Weighted clusters for the spin-1/2 Heisenberg model in a field on the tetragonal lattice, J = (1, 0.2), h = 2

Spins 1/2 sit on the infinite tetragonal lattice (square layers in a simple stack). Its 3D cell has one site (A), and A(1,0,0) is A shifted by (1,0,0) cells. Each cell's three bonds form two symmetry classes:
class 1, J₁ = 1: A–A(1,0,0), A–A(0,1,0) (in a layer, making sheets)
class 2, J₂ = 0.2: A–A(0,0,1) (between layers, making chains)
H = Σ J Sᵢ·Sⱼ − h Σ Sᶻᵢ counts each bond once, with h = 2 and ħ = 1. Bound the ground-state energy per site, e.

Bounds are rounded outwards (lower ones down, upper ones up). Unless stated otherwise, gaps and percentages come from the printed numbers.

Let c₁, c₂ be the means of ⟨S·S⟩ over each class and m that of ⟨Sᶻ⟩ over the sites. Then e = 2c₁ + 0.2 c₂ − 2m. Let each bond take the field (5/11)|J| from each end. One bond splits by its total Sᶻ, with levels −0.75, 0.25, −9/44, 31/44 in class 1; −0.15, 0.05, −9/220, 31/220 in class 2. Term by term, e ≥ −2 × 0.75 − 0.15 = −1.6500.

Any state bounds e from above. These repeat a unit along the given cell vectors, perhaps with commuting or disjoint gates on top, so that interval arithmetic can evaluate them on the infinite lattice.
optimized unit | repeated by | e ≤
two unentangled spins | (1,1,0) (1,0,1) (0,1,1) | −0.7772
two spins with 6 commuting gates exp(−iθSᶻSᶻ), one a bond, in local axes | (1,1,0) (1,0,1) (0,1,1) | −0.8578
one 16-site cluster | (2,−1,−1) (1,2,1) (0,2,−2) | −0.8425
one 14-site cluster joined by two 4-site and one 3-site gate | (2,−1,1) (1,2,−1) (1,−1,−2) | −0.8662

For Anderson's cluster bound, spread one cell's total couplings, 2 for c₁, 0.2 for c₂ and −2 for m, over the matching terms in a cluster, to make an operator W. Averaged over its symmetry copies, ⟨W⟩ = e in the ground state, so e ≥ λ for its lowest eigenvalue λ. The weights can be tuned, and other terms added with weights that cancel over equivalent places, since neither changes that average. These are six of 43 clusters tried with tuned weights, each the best trade-off of bound and simplicity in its size range, except V, picked as a weaker contrast:
I, A with four of its six neighbours: A, A(0,0,1), A(0,0,−1), A(0,1,0), A(0,−1,0)
II, A with its six neighbours: A, A(0,0,1), A(0,0,−1), A(1,0,0), A(−1,0,0), A(0,1,0), A(0,−1,0)
III, A with its six neighbours and two further sites: A, A(−1,0,0), A(0,0,1), A(0,0,−1), A(1,0,0), A(0,1,0), A(0,−1,0), A(−1,1,0), A(−1,−1,0)
IV, A with its six neighbours and four further sites: A, A(0,0,1), A(0,0,−1), A(1,0,0), A(−1,0,0), A(0,1,0), A(0,−1,0), A(1,1,0), A(1,−1,0), A(−1,1,0), A(−1,−1,0)
V, a class-2 bond with its ten neighbours: A, A(0,0,1), A(0,0,−1), A(0,0,2), A(1,0,0), A(−1,0,0), A(0,1,0), A(0,−1,0), A(1,0,1), A(−1,0,1), A(0,1,1), A(0,−1,1)
VI, a class-1 bond with its ten neighbours and two further sites: A, A(1,0,0), A(−1,0,0), A(0,0,1), A(0,0,−1), A(1,0,1), A(1,0,−1), A(0,1,0), A(0,−1,0), A(2,0,0), A(1,1,0), A(1,−1,0), A(−1,1,0), A(−1,−1,0)

The table has certified lower bounds on e, with the number of free weights in brackets. The gap is from a row's best bound to the best trial state's energy, relative to that energy's magnitude, 0.8662.
cluster | sites | bonds by class | equal weights | tuned weights | added pair terms | added three-site terms | gap | seconds
I | 5 | 2+2 | −1.6205 | −1.1699 (2) | none free | none free | 35% | 0.2
II | 7 | 4+2 | −1.4988 | −0.9640 (2) | none free | none free | 11% | 1
III | 9 | 8+2 | −1.1899 | −0.9490 (9) | −0.9314 (31) | −0.9237 (117) | 6.6% | 6
IV | 11 | 12+2 | −1.0792 | −0.9332 (4) | −0.9213 (10) | −0.9173 (31) | 5.9% | 7
V | 12 | 8+7 | −1.4006 | −0.9538 (4) | −0.9481 (10) | −0.9455 (30) | 9.2% | 6
VI | 14 | 15+4 | −1.0472 | −0.9231 (17) | −0.9043 (79)* | not run | 4.4% | 61
A * marks a search that stopped early. On VI, tuned weights close 69% of the gap from −1.0472 and added pair terms 10%. The 11 sites of IV beat the 12 of V by 0.0282.

Number the sites of IV from 1 to 11. Each row's terms share its weight evenly.
for | terms | equal weight | mean in a ground state of that W | tuned weight
c₁ | 1–4, 1–5, 1–6, 1–7 | 2/3 | −0.335 | 1.41
c₁ | 4–8, 4–9, 5–10, 5–11, 6–8, 6–10, 7–9, 7–11 | 4/3 | −0.290 | 0.59
c₂ | 1–2, 1–3 | 0.2 | −0.073 | 0.2
m | 1 | −2/11 | 0.002 | −0.79
m | 2, 3 | −4/11 | 0.489 | −0.06
m | 4, 5, 6, 7 | −8/11 | 0.120 | −0.88
m | 8, 9, 10, 11 | −8/11 | 0.260 | −0.27
Equal weights let m be 0.002 on site 1 but 0.489 on the equivalent site 2. Tuning gives these two terms the weights −0.79 and −0.030, and both means become 0.165 in a mixture of the tuned W's lowest states. For total Sᶻ = −1/2, 1/2, 3/2, 5/2, 7/2, W's lowest levels are −0.8813, −0.9183, −0.9332, −0.9331, −0.9059, and no other sector goes below the least of them. With these rounded weights, interval Cholesky factorization proves W ≥ −0.9332, so e ≥ −0.9332.

That optimum still tells apart operators that the lattice makes equivalent. Added terms equalize the sets (a), (b) and (c) in turn, each the best of up to four tried, using three of the six further free weights.
set | added terms | mean just before its turn | weight
(a) | SˣSˣ + SʸSʸ on 1–8, 1–9, 1–10, 1–11 | 0.179 | −0.32
(a) | SˣSˣ + SʸSʸ on 4–6, 4–7, 5–6, 5–7 | 0.210 | 0.32
(b) | Sᶻ₁Sᶻ₄, Sᶻ₁Sᶻ₆, Sᶻ₁Sᶻ₅, Sᶻ₁Sᶻ₇ | −0.037 | −0.86
(b) | Sᶻ₄Sᶻ₈, Sᶻ₅Sᶻ₁₀, Sᶻ₆Sᶻ₈, Sᶻ₇Sᶻ₉, Sᶻ₄Sᶻ₉, Sᶻ₆Sᶻ₁₀, Sᶻ₅Sᶻ₁₁, Sᶻ₇Sᶻ₁₁ | −0.030 | 0.86
(c) | Sᶻ₄Sᶻ₅, Sᶻ₆Sᶻ₇ | 0.009 | −0.06
(c) | Sᶻ₈Sᶻ₉, Sᶻ₈Sᶻ₁₀, Sᶻ₉Sᶻ₁₁, Sᶻ₁₀Sᶻ₁₁ | 0.031 | 0.06
The seven earlier weights are now 1.97, 0.03, 0.2, −0.89, −0.06, −0.75, −0.3. With this rounding, W ≥ −0.9241, so e ≥ −0.9241, a gain of 0.0091. With unrounded weights, the three steps bring 60%, 32% and 8% of the gain. The table's −0.9213 comes from a separate certificate, with all ten free weights tuned to seven decimals.

The best lower bound is the table's entry for VI with added pair terms, whose certificate isn't printed. So −0.9043 ≤ e ≤ −0.8662, which is 0.0890 to 0.1271 below the unentangled state's −0.7772. Diagonalizing 16 sites with periods (2,−1,−1) (1,2,1) (0,2,−2) gives an uncertified −0.8965.
uncertified mean | optimum of cluster VI | best trial state | difference × coefficient in e
c₁ | −0.2594 | −0.2360 | 0.0468
c₂ | −0.1649 | −0.1318 | 0.0066
m | 0.1762 | 0.1839 | −0.0154
The last column adds up to 0.0380, which differs from cluster VI's gap of 0.0381 as its optimum's means are only approximate.

Retuning cluster IV, without added terms, at other values of h gives these bounds, beside its uncertified means:
h | e ≥ | c₁ | c₂ | m
0.5 | −0.7862 | −0.36 | −0.20 | 0.04
1 | −0.8126 | −0.35 | −0.20 | 0.07
1.5 | −0.8621 | −0.32 | −0.19 | 0.13
2.5 | −1.0311 | −0.22 | −0.15 | 0.23
3 | −1.1516 | −0.15 | −0.10 | 0.28
4 | −1.4864 | 0.07 | 0.07 | 0.41
Used as a trial state at another h, the original ground state has energy e + (−m)(h − 2), which can't be below that row's bound. Since e ≤ −0.8662, h = 3 gives m ≤ (−1.1516 + 0.8662)/(−1) ≤ 0.286 and h = 1 gives m ≥ (−0.8126 + 0.8662)/1 ≥ 0.053.